A lower bound worked in full for the p-benzoquinone radical anion (C₆H₄O₂⁻) with C1–O1 at 2.1 Å, (3e, 3o)

The model geometry is planar D2h, with these bond lengths in Å: C1–O1, C4–O2 1.26; C1–C2, C1–C6, C3–C4, C4–C5 1.44; C2–C3, C5–C6 1.36; C2–H1, C3–H2, C5–H3, C6–H4 1.09. Angles: C6–C1–C2 115°, H1–C2–C1 117°. From there C1–O1 is set to 2.1 Å, the pieces moving rigidly. H is the Coulomb Hamiltonian of 3 electrons in the 3 natural orbitals of a ²B₁ CASSCF/6-31G solution, with 27 inner orbitals (14 a₁, 1 a₂, 3 b₁, 9 b₂) kept full.

Orbitals (C2v labels; main atomic weights):
1 (a₁): σ(C1–O1); O1 2p 64%, C1 2p 28%
2 (b₁): O1 2pπ
3 (a₁): σ*(C1–O1); C1 2p 44%, O1 2p 35%

With E_pq = Σ_σ a†_pσ a_qσ, and leaving out the constant energy of the nuclei and inner orbitals, H = Σ h_pq E_pq + ½ Σ (pq|rs)(E_pq E_rs − δ_qr E_ps). The integrals below, rounded to whole millihartrees (mEh), define this finite model, whose lower bounds say nothing about the continuum. Those not related to them by permutation symmetry are zero.
h₁₁ = −1396, h₂₂ = −1549, h₃₃ = −1070, h₁₃ = 343
(11|11) = 542, (22|22) = 805, (33|33) = 551, (11|22) = 550, (11|33) = 528, (22|33) = 505
(12|12) = 24, (13|13) = 208, (23|23) = 21
(11|13) = −97, (12|23) = −21, (13|22) = −229, (13|33) = −43

Enclose its lowest doublet energy E by a trial state and a certificate short enough to check.

Energy bounds are rounded outwards (lower ones down, upper ones up), and floors on eigenvalues and the certificate's constant are rounded down. Gaps come from the printed energies.

The determinant Φ with occupations |210⟩ has E₀ = 2h₁₁ + h₂₂ + (11|11) + 2(11|22) − (12|12) = −2723. These orthogonal functions have its spin:
E₃₁²Φ/2, with coupling to Φ (13|13) = 208, lies −2h₁₁ + 2h₃₃ − (11|11) + (33|33) − 2(11|22) + 2(22|33) + (12|12) − (23|23) = 574 above it
E₂₁E₃₂Φ, with squared norm 2 and coupling to Φ −h₁₃ − (11|13) + 2(12|23) − (13|22) = −59
On Φ and these, H − E₀ has the lower triangle [0; 208, 574; −59, −50, 401]. The coefficients 1, −0.32, 0.08 give E ≤ −2723 − 78.656/1.1152 ≤ −2793.53. Full CI, which is numerically exact, gives E ≤ −2796.330, so the correlation energy E₀ − E is 73.330 mEh.

On 3 electrons, H is a sum over pairs of K = (h + h′)/2 + v, where h and h′ act on the pair's two electrons and v is their repulsion. A doublet has on average 1.5 singlet and 1.5 triplet pairs. Each costs at least K's lowest eigenvalue for its spin (the D condition). The normalized pair 11 has 2×(−1396)/2 + 542 = −854.0, and 12 has (−1396 − 1549)/2 + 550 ± 24. Here are K's blocks, as rounded lower triangles, each with a floor on its eigenvalues that was proved by exact elimination.
Singlet 11, 13, 22, 33: [−854.0; 105.4, −497.0; 24.0, −29.7, −744.0; 208.0, 181.7, 21.0, −519.0] ≥ −955.4
Singlet 12, 23: [−898.5; −78.5, −783.5] ≥ −938.4
Triplet 12, 23: [−946.5; 36.5, −825.5] ≥ −956.7
Triplet 13: −913.0
So E ≥ −1.5×955.4 − 1.5×956.7 ≥ −2868.2, a gap of 98% of the correlation energy.

Holes give the Q condition. The full shell has the Fock elements F₁₁ = −1396 + 542 + 2×550 − 24 + 2×528 − 208 = 1070, F₂₂ = −1549 + 805 + 2×550 − 24 + 2×505 − 21 = 1321, F₃₃ = −1070 + 551 + 2×528 − 208 + 2×505 − 21 = 1318 and F₁₃ = −234, and the energy tr(h + F) = −306. Its 3 holes have −F for h and the same repulsion, and form 1.5 singlet and 1.5 triplet pairs.
Singlet 11, 13, 22, 33: [−528.0; 28.3, −458.0; 24.0, −29.7, −516.0; 208.0, 104.7, 21.0, −767.0] ≥ −901.4
Singlet 12, 23: [−621.5; −133.0, −793.5] ≥ −865.9
Triplet 12, 23: [−669.5; 91.0, −835.5] ≥ −875.7
Triplet 13: −874.0
So E ≥ −306 − 1.5×901.4 − 1.5×875.7 ≥ −2971.7, a gap of 239%.

Subtracting squares first does better. Let γ_pq = ⟨E_pq⟩ and Γ_pq,rs = Σ_στ ⟨a†_pσ a†_qτ a_sτ a_rσ⟩ = Γ_qp,sr = Γ_rs,pq in a real state, so that ⟨H⟩ = Σ h_pq γ_pq + ½ Σ (pr|qs) Γ_pq,rs. ‖B‖² is ⟨B†B⟩ summed over any spin components, P†_pq = a†_p↑a†_q↓ + a†_q↑a†_p↓ (one term if p = q), and σ_pq = a†_p σ a_q with Pauli's matrices.
s₁ = ‖P†₁₃ + 0.7P†₁₁ + 0.25P†₃₃‖² = 2.5525 − 1.49γ₁₁ − 1.0625γ₃₃ − 1.9γ₁₃ + 0.245Γ₁₁,₁₁ + Γ₁₃,₁₃ + Γ₁₃,₃₁ + 0.03125Γ₃₃,₃₃ + 1.4Γ₁₁,₁₃ + 0.175Γ₁₁,₃₃ + 0.5Γ₁₃,₃₃
s₂ = ‖σ₁₃ − 0.32σ₃₁ + 0.17σ₂₂‖² = 0.3072γ₁₁ + 0.0867γ₂₂ + 3γ₃₃ − 2.2048Γ₁₃,₁₃ − 1.1024Γ₁₃,₃₁ − 0.0867Γ₂₂,₂₂ + 1.92Γ₁₁,₃₃ − 0.4624Γ₁₂,₂₃ − 0.2312Γ₁₂,₃₂
s₃ = ‖P†₂₂ + 0.14P†₁₁‖² = 1.0196 − 0.0196γ₁₁ − γ₂₂ + 0.0098Γ₁₁,₁₁ + 0.5Γ₂₂,₂₂ + 0.14Γ₁₁,₂₂
s₄ = ‖P†₁₂ − 0.41P†₂₃‖² = 2.3362 − γ₁₁ − 1.1681γ₂₂ − 0.1681γ₃₃ + 0.82γ₁₃ + Γ₁₂,₁₂ + Γ₁₂,₂₁ + 0.1681Γ₂₃,₂₃ + 0.1681Γ₂₃,₃₂ − 0.82Γ₁₂,₂₃ − 0.82Γ₁₂,₃₂

In ⟨H⟩ − 97.3s₁ − 71.3s₂ − 112.8s₃ − 7s₄, these coefficients change:
constant: −2.5525×97.3 − 1.0196×112.8 − 2.3362×7 ≥ −379.73
γ₁₁: −1396 + 1.49×97.3 − 0.3072×71.3 + 0.0196×112.8 + 7 ≈ −1263.72
γ₂₂: −1549 − 0.0867×71.3 + 112.8 + 1.1681×7 ≈ −1434.21
γ₃₃: −1070 + 1.0625×97.3 − 3×71.3 + 0.1681×7 ≈ −1179.34
γ₁₃: 686 + 1.9×97.3 − 0.82×7 = 865.13
Γ₁₁,₁₁: 271 − 0.245×97.3 − 0.0098×112.8 ≈ 246.06
Γ₁₂,₁₂: 550 − 7 = 543
Γ₁₂,₂₁: 24 − 7 = 17
Γ₁₃,₁₃: 528 − 97.3 + 2.2048×71.3 ≈ 587.9
Γ₁₃,₃₁: 208 − 97.3 + 1.1024×71.3 ≈ 189.3
Γ₂₂,₂₂: 402.5 + 0.0867×71.3 − 0.5×112.8 ≈ 352.28
Γ₂₃,₂₃: 505 − 0.1681×7 ≈ 503.82
Γ₂₃,₃₂: 21 − 0.1681×7 ≈ 19.82
Γ₃₃,₃₃: 275.5 − 0.03125×97.3 ≈ 272.46
Γ₁₁,₁₃: −194 − 1.4×97.3 = −330.22
Γ₁₁,₂₂: 24 − 0.14×112.8 ≈ 8.21
Γ₁₁,₃₃: 208 − 0.175×97.3 − 1.92×71.3 ≈ 54.08
Γ₁₂,₂₃: −42 + 0.4624×71.3 + 0.82×7 ≈ −3.29
Γ₁₂,₃₂: −458 + 0.2312×71.3 + 0.82×7 ≈ −435.78
Γ₁₃,₃₃: −86 − 0.5×97.3 = −134.65
Sharing each, unrounded, among its equal moments gives new integrals, and a new K.
Singlet 11, 13, 22, 33: [−771.60; 72.37, −444.33; 8.21, −29.70, −729.64; 54.08, 210.66, 21.00, −634.42] ≥ −790.39
Singlet 12, 23: [−788.96; −3.25, −783.13] ≥ −790.42
Triplet 12, 23: [−822.96; −0.04, −822.77] ≥ −822.97
Triplet 13: at least −822.93
So E ≥ −379.73 − 1.5×790.42 − 1.5×822.97 ≥ −2799.82, a gap of 4.8%, and with the short trial state −2799.82 ≤ E ≤ −2793.53.

What each square buys, with the weights optimized afresh each time:
square | E ≥ with those up to it | E ≥ with all but it
s₁ | −2830.2 | −2859.7
s₂ | −2820.6 | −2825.8
s₃ | −2802.9 | −2820.6
s₄ | −2799.8 | −2802.9

A semidefinite program over all squares of aa, a†a† and a†a (DQG) certifies −2799.34 (a gap of 4.1%, in 0.02 s). Adding T1 and T2′, the sums of two squares of cubic operators whose three-electron terms cancel, gives −2796.331 (exact but for rounding).